Extinction rate of a population with threshold infection, coalescence and gap filling

Each site of an infinite chain is empty (0) or holds a particle (1). Strings of adjacent sites change as follows:
1 → 0 at rate 1
100 → 110, 001 → 011 and 101 → 111 at rate 0.5 each
11 → 10 and 11 → 01 at rate 1 each
101 → 111 at rate 1.5
Bound the gap α above the empty state: the supremum of the rates at which the mean particle number decays exponentially from every finite start.

Bounds are rounded outwards (lower ones down, upper ones up). The percentage width comes from the printed bounds.

Let [w] count the occurrences of a pattern w, with * for any site, and let a prime denote the expected rate of change. Empty sites can be eliminated, as in [10] = [1] − [11]. Then
[1]′ = −3[11] + [1*1] − [111]
[11]′ = [1] − 5[11] + 3[1*1] − 5[111]
[1*1]′ = [11] − 2[1*1] − 3[111] + [1**1] − 0.5[1*11] − 0.5[11*1] − 2[1111]
[111]′ = [11] + 2[1*1] − 10[111] + 1.5[1*11] + 1.5[11*1] − 5[1111]

Lower bounds. These equations need not close. It is enough to find a combination F, at least a multiple of the particle number, with F′ ≤ −γF in every finite configuration; then α ≥ γ.
- F = [1] has F′ = −3[11] + [1*1] − [111]. On the configurations 1, 11, 101, 111, 1001, 1011, 1101, 1111, −F′/F is 0, 1.50, −0.50, 2.00, 0, 0.67, 0.67, 2.25. In general −F′ + F = 4[11] + [001] ≥ 0, which does not show decay.
- F = 20[1] − 9[11] = 11[1] + 9[01] has F′ = −9[1] − 15[11] − 7[1*1] + 25[111]. On the configurations 1, 11, 101, 111, 1001, 1011, 1101, 1111, −F′/F is 0.45, 1.06, 0.63, 0.93, 0.45, 0.96, 0.96, 0.85. In general −F′ − 0.45F = 1.05[11] + 18[011] + 7[101] ≥ 0, so α ≥ 0.45.
- F = 100[1] − 65[11] − 2[1*1] + 19[111] = 52[1] + 29[01] + 2[001] + 17[010] has F′ = −65[1] + 42[11] − 53[1*1] + 41[111] − 2[1**1] + 29.5[1*11] + 29.5[11*1] − 91[1111]. On the configurations 1, 11, 101, 111, 1001, 1011, 1101, 1111, −F′/F is 0.65, 0.65, 0.92, 0.66, 0.66, 0.77, 0.77, 0.80. In general −F′ − 0.64F = 0.44[1] + 0.56[010] + 1.28[111] + 0.72[0011] + 27.5[0101] + 2[1001] + 26.78[1010] + 34[1111] ≥ 0, so α ≥ 0.64.

Upper bounds. Ending the process once its particles span more than 3 sites only speeds the decay. The shapes 1, 11, 101, 111 then have the generator G = [[−2,1,0,0], [4,−5,0,1], [2,0,−5,2], [0,4,3,−8]]. The vector f = (30, 36, 29, 32) has −Gf = (24, 28, 21, 25) ≤ 0.800f, so α ≤ 0.800. Widths 2, 4, 6, 9, 12 with f optimized give 1.00, 0.723, 0.6835, 0.67547, 0.674848 (the last in 4 s).

An F with F′ ≥ −γF likewise gives α ≤ γ. Linear programs over the patterns up to each length, verified in integers, give:
length | α ≥ | α ≤ | seconds
1 | fails (≈ −1.0) | 3.00 | 0.2
2 | 0.458 | 1.23 | 0.2
3 | 0.650 | 0.853 | 0.2
4 | 0.6694 | 0.728 | 0.2
5 | 0.67411 | 0.694 | 0.3
6 | 0.67469 | 0.6820 | 0.6
8 | 0.674790 | 0.6760 | 13

So 0.674790 ≤ α ≤ 0.674848, a width of 0.0086% of the upper bound. Of the lengths tried, 2 is the first to prove exponential extinction.